Certified correlations of the spin-½ Heisenberg three-leg ladder

Each cell n ∈ ℤ has spins aₙ, bₙ and cₙ of length ½ (ħ = 1), and

H = Σₙ [aₙ·aₙ₊₁ + bₙ·bₙ₊₁ + cₙ·cₙ₊₁ + 0.5 (aₙ·bₙ + bₙ·cₙ)].

Bound the mean of O = aₙ·cₙ, averaged over n, in every ground state, and then other correlations.

Bounds, including those on probabilities, are rounded outwards (lower ones down, upper ones up). Widths and probabilities come from the printed bounds.

The spectrum of O runs from −0.75 to 0.25. A matrix-product state of bond dimension χ = 48 has energy at most U = −1.4837 per cell. A ground state of H is a trial state for H + tΣₙO, so if that operator's energy is at least L(t), then t⟨O⟩ ≥ L(t) − U.

For t = 2, that operator is the sum of the translates of

K = a₁·a₂ + b₁·b₂ + c₁·c₂ + 0.25 a₁·b₁ + 0.25 a₂·b₂ + 0.25 b₁·c₁ + 0.25 b₂·c₂ + a₁·c₁ + a₂·c₂.

The sectors of K begin at −2.762 for total spin 0, −1.767 for 1, −0.625 for 2 and 1.5 for 3. The lowest is a root of 32λ³ + 112λ² + 62λ − 9. So ⟨O⟩ ≥ (−2.762 + 1.4837)/2 ≥ −0.640.

Averaged over translations, any state's density matrix on the consecutive sites a₁, b₁, c₁, a₂, b₂, c₂, a₃, b₃, c₃, a₄, b₄ (written a₁…b₄) has equal marginals on its first and last eight spins. Minimizing the energy over all such matrices, at round values of t picked with hindsight from the optimization below, gives:

t | L(t) | ⟨O⟩
−10 | −3.931 | ≤ 0.245
−5 | −2.695 | ≤ 0.243
−2 | −1.976 | ≤ 0.247
0.2 | −1.5907 | ≥ −0.535
0.5 | −1.608 | ≥ −0.249
1 | −1.731 | ≥ −0.248

With t optimized for each side, and shown rounded, the interval closes as follows. Each row rests on separate certificates, which are not printed. At infinite t, H drops out, which leaves a bound on O alone, such as an end of its spectrum. Widths are fractions of the operator's spectral range.

best cluster tried of each length, by L(0) | L(0) | best t (lower, upper) | ⟨O⟩ | width | time
a₁…c₂ | −2.303 | 2.9, −∞ | −0.615 to 0.25 | 87% | 0.1 s
a₁…a₃ | −2.054 | 1.816, −∞ | −0.521 to 0.25 | 77% | 0.1 s
c₁…a₄ | −1.807 | 1.336, −∞ | −0.485 to 0.25 | 74% | 0.2 s
b₁…a₄ | −1.613 | 0.703, −35 | −0.237 to 0.25 | 49% | 0.4 s
b₁…b₄ | −1.601 | 0.685, −28 | −0.230 to 0.25 | 48% | 1 s
a₁…b₄ | −1.600 | 0.702, −3.74 | −0.227 to 0.242 | 47% | 4 s

Without any U, a₁…b₄ allows −0.75 to 0.25; with U = −0.99999 (χ = 1), −0.620 to 0.25; with U = −1.162 (χ = 2), −0.528 to 0.25; with U = −1.369 (χ = 4), −0.362 to 0.25; with U = −1.459 (χ = 8), −0.261 to 0.247.

The same method bounds other means. The last two columns, from the density matrix that gives L(0) and from the trial state, are uncertified.

operator | spectral range | proved on a₁…b₄ | width | at L(0) | trial state
aₙ·aₙ₊₁ | 1 | −0.501 to −0.337 | 16% | −0.473 | −0.417
bₙ·bₙ₊₁ | 1 | −0.501 to −0.302 | 20% | −0.450 | −0.393
aₙ·bₙ | 1 | −0.493 to 0.101 | 59% | −0.202 | −0.256
cₙ·aₙ₊₁ | 1 | −0.353 to 0.174 | 53% | −0.076 | −0.132
aₙ·cₙ | 1 | −0.227 to 0.242 | 47% | 0.075 | 0.134
bₙ·aₙ₊₁ | 1 | −0.125 to 0.25 | 38% | 0.153 | 0.181
cₙ·aₙ₊₂ | 1 | −0.230 to 0.245 | 48% | 0.072 | 0.118
bₙ·aₙ₊₂ | 1 | −0.391 to 0.112 | 50% | −0.150 | −0.155
aₙ·aₙ₊₂ | 1 | 0.018 to 0.25 | 23% | 0.246 | 0.183

These averages over n have consequences. The spins aₙ and aₙ₊₁ are entangled for at least some n, as −0.337 < −0.25, the limit for separable states, and form a singlet with mean probability 58.7 to 75.1%. The spins bₙ and bₙ₊₁ are entangled for at least some n, as −0.302 < −0.25, and form a singlet with mean probability 55.2 to 75.1%. The signs of ⟨aₙ·bₙ⟩, ⟨cₙ·aₙ₊₁⟩, ⟨aₙ·cₙ⟩, ⟨bₙ·aₙ₊₁⟩, ⟨cₙ·aₙ₊₂⟩ and ⟨bₙ·aₙ₊₂⟩ stay open.